Lower bounds from spin-reflection positivity for a 12-site piece of the triangular lattice in the attractive Hubbard model

The sites, with one orbital each, lie on a triangular grid:

 1   2   3   4
   5   6   7   8   9
    10  11      12

The 21 nearest-neighbour bonds are 1–2–3–4, 5–6–7–8–9, 10–11, 1–5, 2–5, 2–6, 3–6, 3–7, 4–7, 4–8, 5–10, 6–10, 6–11, 7–11, 8–12 and 9–12. The Hamiltonian is H = −t Σ hᵢⱼ + Σ εᵢnᵢ + U Σ nᵢ↑nᵢ↓, where hᵢⱼ = Σσ (c†ᵢσ cⱼσ + h.c.) hops along a bond. Here t = 1 and U = −8, so energies are in units of t. The site energy εᵢ is 1 on site 7, and 0 elsewhere.

E(N) is the lowest energy of this finite lattice model with N electrons. We certify E(14) and its even neighbours.

Bounds are rounded outwards (lower ones down, upper ones up), unless marked ≈. Differences and percentages come from the printed numbers.

Every multiplet of 14 electrons has a state with seven of each spin. Its amplitudes form a 792×792 matrix W, indexed by the up and down occupations a and b. H acts as L(W) = TW + WT + D∘W, where T is the one-body operator for seven spinless fermions, ∘ multiplies entries and D(a, b) = −8a·b. So D is minus a Gram matrix.

Replacing a Hermitian W by |W| can't raise that term and changes no other, so some lowest state has W₀ ⪰ 0 (Lieb). If W ≻ 0 and L(W) ⪰ eW, then E(14) tr(W₀W) = tr(W₀L(W)) ≥ e tr(W₀W). This matrix form of Barta's bound needs only 792×792 factorizations for 627,264 amplitudes. The one-electron levels are −3.8785, −2.4804, −1.4955, −1.3066, −0.0283, 0.4230, 1, 1.0731, 1.4527, 1.6632, 1.9898 and 2.5874. W = 1 has L(W) = 2T − 56, so the lowest seven give e ≈ 2×(−7.7663) − 56 = −71.5326. The best determinant found gives −59.59271 and a converged Lanczos vector −60.95372. Errors below are measured from the latter, as shares of the correlation energy between the two, 1.36101.

The matrix exp(−βT) is a number-projected BCS state, and multiplying its entries by exp(−gD), a Gutzwiller factor, keeps it positive. With tr W² = 1 and δ = 10⁻⁷ added to the diagonal, the largest e and the Rayleigh quotient bracket E(14) (a dash is below −200):

β | g = 0 | g = 0.05 | g = 0.1 | g = 0.2 | g = 0.3
0.1 | [−66.3, −58.3] | [−67.8, −57.4] | [−68.9, −56.7] | [−70.3, −55.7] | [−71.0, −55.3]
0.2 | [−62.9, −59.7] | [−64.9, −59.0] | [−66.7, −58.1] | [−69.1, −56.6] | [−70.4, −55.7]
0.3 | [−82, −59.8] | [−62.9, −59.9] | [−64.9, −59.1] | [−68.0, −57.3] | [−69.9, −56.1]
0.5 | [−180, −58.3] | [−70.4, −60.16] | [−62.5, −60.16] | [−66.4, −58.3] | [−68.9, −56.8]
1 | [–, −54.8] | [−95, −58.7] | [−67.2, −60.33] | [−64.5, −59.4] | [−67.6, −57.6]
2 | [–, −52.3] | [−111, −56.9] | [−77, −59.4] | [−68.8, −59.6] | [−68.5, −58.0]

The best lower bound here, at β = 0.5 and g = 0.1, errs by 114%, and the best upper bound, at β = 1 and g = 0.1, by 46%. Lanczos vectors grown from W = 1 needn't be positive, so δ is tuned for their lower bounds.

steps | least eigenvalue of W | δ | E(14) ≥ | error | E(14) ≤ | error
4 | −0.01 | 0.03 | −63.53 | 189% | −60.070 | 65%
8 | −0.009 | 0.03 | −65.77 | 354% | −60.746 | 15%
12 | −0.003 | 0.01 | −66.47 | 405% | −60.873 | 5.9%
16 | −0.002 | 0.01 | −65.02 | 299% | −60.922 | 2.3%
24 | −7×10⁻⁴ | 0.003 | −64.28 | 244% | −60.9470 | 0.49%
32 | −5×10⁻⁴ | 0.003 | −63.17 | 163% | −60.9524 | 0.097%
48 | 10⁻⁵ | 10⁻⁴ | −61.27 | 23% | −60.95370 | 0.0015%

After 165 Lanczos steps, W's eigenvalues begin 0.449, 0.272, 0.271, 0.214 and 0.191. With δ = 10⁻⁹ it proves −60.95373 ≤ E(14) ≤ −60.95372, in 7.9 s. Other sectors go the same way.

N | size of W | free electrons | E(N) ≥ | E(N) ≤ | E(N) − E(N − 2)
8 | 495 | −18.3220 | −37.7017 | −37.7016 | –
10 | 792 | −18.3786 | −45.7192 | −45.7191 | [−8.0176, −8.0174]
12 | 924 | −17.5326 | −53.4475 | −53.4474 | [−7.7284, −7.7282]
14 | 792 | −15.5326 | −60.9538 | −60.9537 | [−7.5064, −7.5062]
16 | 495 | −13.3864 | −68.2481 | −68.2480 | [−7.2944, −7.2942]
18 | 220 | −10.4810 | −75.3536 | −75.3535 | [−7.1056, −7.1054]

So at N = 14 the next pair costs 0.2118 to 0.2122 more than the last, against 0.1462 for free electrons.